A strict-correlation bound on the ground state of three electrons hopping on 9 sites of a kagome lattice

A finite lattice model has three spin-polarized electrons, at most one per site. Along two unit vectors at 60°, the sites are A (4,0), B (5,0), C (1,1), D (3,1), E (1,2), F (2,2), G (3,2), H (1,3), J (0,4):

       A B
  C   D
   E F G
    H
   J

The gate-screened pair energy 120(1/r − 1/√(r² + 4)) is rounded to w = 66, 24, 18, 9, 7, 5, 4, 3, 2 at squared distances r² = 1, 3, 4, 7, 9, 12, 13, 16, 21. A trap 13r² around F gives the rounded site energies v = A 52, B 91, C 39, D 13, E 13, F 0, G 13, H 13, J 52. With n_i counting the particles on site i, the Hamiltonian is Ĥ = T + Σ v_i n_i + W, where W is the total repulsion and T hops with amplitude −t = −8 along the bonds AB, AD, CE, DF, DG, EF, EH, FG, FH, HJ. E₀ is its lowest eigenvalue.

Bounds are rounded outwards (lower ones down, upper ones up). Gaps come from the printed numbers.

The pair energies are
   B C  D  E  F  G  H  J
A 66 9 66  9 18 24  7  3
B    4 24  5  9 18  4  2
C      18 66 24  9 18  9
D         24 66 66 18  7
E            66 18 66 24
F               66 66 18
G                  24  9
H                     66

Upper bounds. Without hopping, the best configuration (list of occupied sites) is CGH, with repulsion 9 + 18 + 24 = 51 and site energy 65, so E₀ ≤ 116. A trial vector from diagonalizing 84 states gives E₀ ≤ 97.24, with ⟨n⟩ = A 0.03, B 0.0006, C 0.88, D 0.42, E 0.14, F 0.09, G 0.50, H 0.74, J 0.21 (rounding makes them total 3.01). Gaps are relative to the 18.76 that hopping gains.

Lower bounds. For any potential u, Ĥ = (T + Σ (v_i + u_i) n_i) + (W − Σ u_i n_i). The first part describes free fermions, and is at least the sum of its lowest filled levels, which are rounded down here. The second is classical, and is at least its minimum over the 84 configurations.
1. Take u = 0. The filled levels sum to −14.04 + 3.85 + 17.57 = 7.38. The classical minimum is 15, at BCJ. So E₀ ≥ 22.38 (gap 399%).
2. Take u = −v, which leaves bare hopping. The filled levels sum to −22.01 − 12.95 − 7.01 = −41.97. The classical minimum is 51 + 65 = 116, at CGH. So E₀ ≥ 74.03 (gap 124%).
3. Take the mean field of the trial occupations, Σ_{j≠i} w_ij ⟨n_j⟩, rounded and shifted: u = (27, 0, 10, 46, 108, 115, 35, 36, 40). The filled levels sum to 41.32 + 45.74 + 48.45 = 135.51. The classical minimum is 93 − 250 = −157, at AEF. So E₀ ≥ −21.49 (gap 633%).
4. Maximize over u, which is Kohn–Sham theory with the strictly correlated functional, and round: u = (13.5, 0, 25, 49.5, 61.5, 82.5, 46.5, 50, 13.5). The filled levels sum to 45.92 + 52.45 + 60.68 = 159.05. The classical minimum is 51 − 121.5 = −70.5, at AEG (tied with AFJ, BCF, CDH, CGH and EGJ). So E₀ ≥ 88.55 (gap 46%).

Before u is rounded, mixtures of the free ground states and of the classical minima share one density, A 0.19, B 0.01, C 0.60, D 0.44, E 0.27, F 0.15, G 0.42, H 0.59, J 0.35 (uncertified; rounding makes them total 3.02). The determinant of the filled levels is itself a trial state, with energy at most 104.1. The gap of 8.69 has two sources: the trial vector lies 3.20 above step 4's sum of levels and 5.49 above its classical minimum. Eight of the vector's likeliest configurations are
configuration | repulsion W | Σu | W − Σu above its minimum | probability
CGH | 9 + 18 + 24 = 51 | 121.5 | 0 | 0.340
CDH | 18 + 18 + 18 = 54 | 124.5 | 0 | 0.295
CGJ | 9 + 9 + 9 = 27 | 85 | 12.5 | 0.070
CDJ | 18 + 9 + 7 = 34 | 88 | 16.5 | 0.051
EGJ | 18 + 24 + 9 = 51 | 121.5 | 0 | 0.031
CFH | 24 + 18 + 66 = 108 | 157.5 | 21 | 0.029
EGH | 18 + 66 + 24 = 108 | 158 | 20.5 | 0.026
DEJ | 24 + 7 + 24 = 55 | 124.5 | 1 | 0.026

Changing the hopping, with u optimized anew and each gap relative to that hopping's gain:
t | E₀ ≥, with u = 0 | E₀ ≥, best u | E₀ ≤ | gap
1 | 38.9 | 115.165 | 115.508 | 70%
5 | 29.9 | 101.77 | 107.26 | 63%
8 | 22.3 | 88.55 | 97.24 | 46%
15 | −3.6 | 55.70 | 68.21 | 26%
50 | −166.0 | −118.71 | −99.67 | 8.8%
100 | −419.0 | −374.80 | −359.37 | 3.2%